Ground state of 6 logarithmic charges on the half-line x > −3 beside 2 fixed charges

6 classical unit charges move on the half-line x > −3, with the pair energy −ln|x − x′|. Each also has the energy U(x) = (1/2)x − ln|x + 3| − 5 ln|x|, from a uniform field, a charge 1 fixed at −3 and a charge 5 fixed at 0. Find the lowest energy E₀, and how many charges lie on each side of 0.

Bounds, including the cost of any other n, are rounded outwards (lower ones down, upper ones up). Gaps come from the printed bounds.

With the order fixed, and the number n of charges left of 0, every term is convex, so the energy lies above its tangent plane and a stationary point is that sector's minimum. Following Stieltjes, let y = Π(x − x_i). The force on x_i from the other mobile charges is y″/(2y′), and must equal U′ = 1/2 − 1/(x + 3) − 5/x. So (x² + 3x)y″ + (−x² + 9x + 30)y′ vanishes at all 6 zeros of y, and is a multiple of y. The leading power fixes the factor as −6x + λ, with λ still free.

Moving −6xy to the left leaves a tridiagonal eigenvalue problem for λ:
1 ↦ 6x
x ↦ 5x² + 9x + 30
x² ↦ 4x³ + 20x² + 66x
x³ ↦ 3x⁴ + 33x³ + 108x²
x⁴ ↦ 2x⁵ + 48x⁴ + 156x³
x⁵ ↦ x⁶ + 65x⁵ + 210x⁴
x⁶ ↦ 84x⁶ + 270x⁵
The leading minors of λ minus this matrix, by the three-term recursion, are
λ
λ² − 9λ − 180
λ³ − 29λ² − 330λ + 3600
λ⁴ − 62λ³ + 195λ² + 18378λ − 41040
λ⁵ − 110λ⁴ + 2703λ³ + 22590λ² − 768744λ + 285120
λ⁶ − 175λ⁵ + 9433λ⁴ − 127065λ³ − 2318994λ² + 42534720λ − 1296000
λ⁷ − 259λ⁶ + 23863λ⁵ − 889737λ⁴ + 7624656λ³ + 231230916λ² − 3366651600λ + 31881600

The last has 7 real roots. Each gives a y with a different n, as isolating its zeros in interval arithmetic shows, so every sector is covered. Σx and E use the unrounded zeros.
λ | Σx | zeros | n | E, at least
−15.668 | 99.668 | 5.123, 8.529, 12.575, 17.512, 23.73, 32.199 | 0 | −81.4594
0.009 | 83.991 | −2.63, 6.737, 10.955, 15.968, 22.231, 30.729 | 1 | −82.195584
16.482 | 67.518 | −2.767, −2.197, 8.851, 14.106, 20.48, 29.045 | 2 | −78.5023
34.143 | 49.857 | −2.831, −2.436, −1.811, 11.608, 18.304, 27.024 | 3 | −70.4958
53.281 | 30.719 | −2.87, −2.569, −2.107, −1.493, 15.304, 24.453 | 4 | −58.0966
74.084 | 9.916 | −2.896, −2.655, −2.288, −1.812, −1.24, 20.806 | 5 | −41.1008
96.668 | −12.668 | −2.914, −2.716, −2.414, −2.023, −1.56, −1.04 | 6 | −19.1737
Each sector attains its E, so −82.195584 ≤ E₀ ≤ −82.195583, with n = 1. Any other n costs at least 0.73 more. For n = 1, y ≈ x⁶ − 83.99x⁵ + 2594x⁴ − 35621x³ + 192600x² − 668.9x − 2118000.

Cluster bounds, for comparison. Averaging over all subsets of m charges, E is 30/(m(m − 1)) times the mean energy of a subset in the weaker field tU, with t = (m − 1)/5. The same equation gives a subset's minimum. The last column is the gap per pair, relative to the unit coupling.
m | t | best positions | minimum | factor | lower bound | gap
2 | 1/5 | 7.402, 25.813 | −5.98464 | 15 | −89.770 | 50%
3 | 2/5 | 6.292, 14.898, 28.639 | −17.13158 | 5 | −85.658 | 23%
4 | 3/5 | −2.628, 8.807, 16.698, 27.983 | −33.60659 | 5/2 | −84.017 | 12%
5 | 4/5 | −2.629, 7.505, 12.995, 19.951, 29.592 | −55.33304 | 3/2 | −83.000 | 5.4%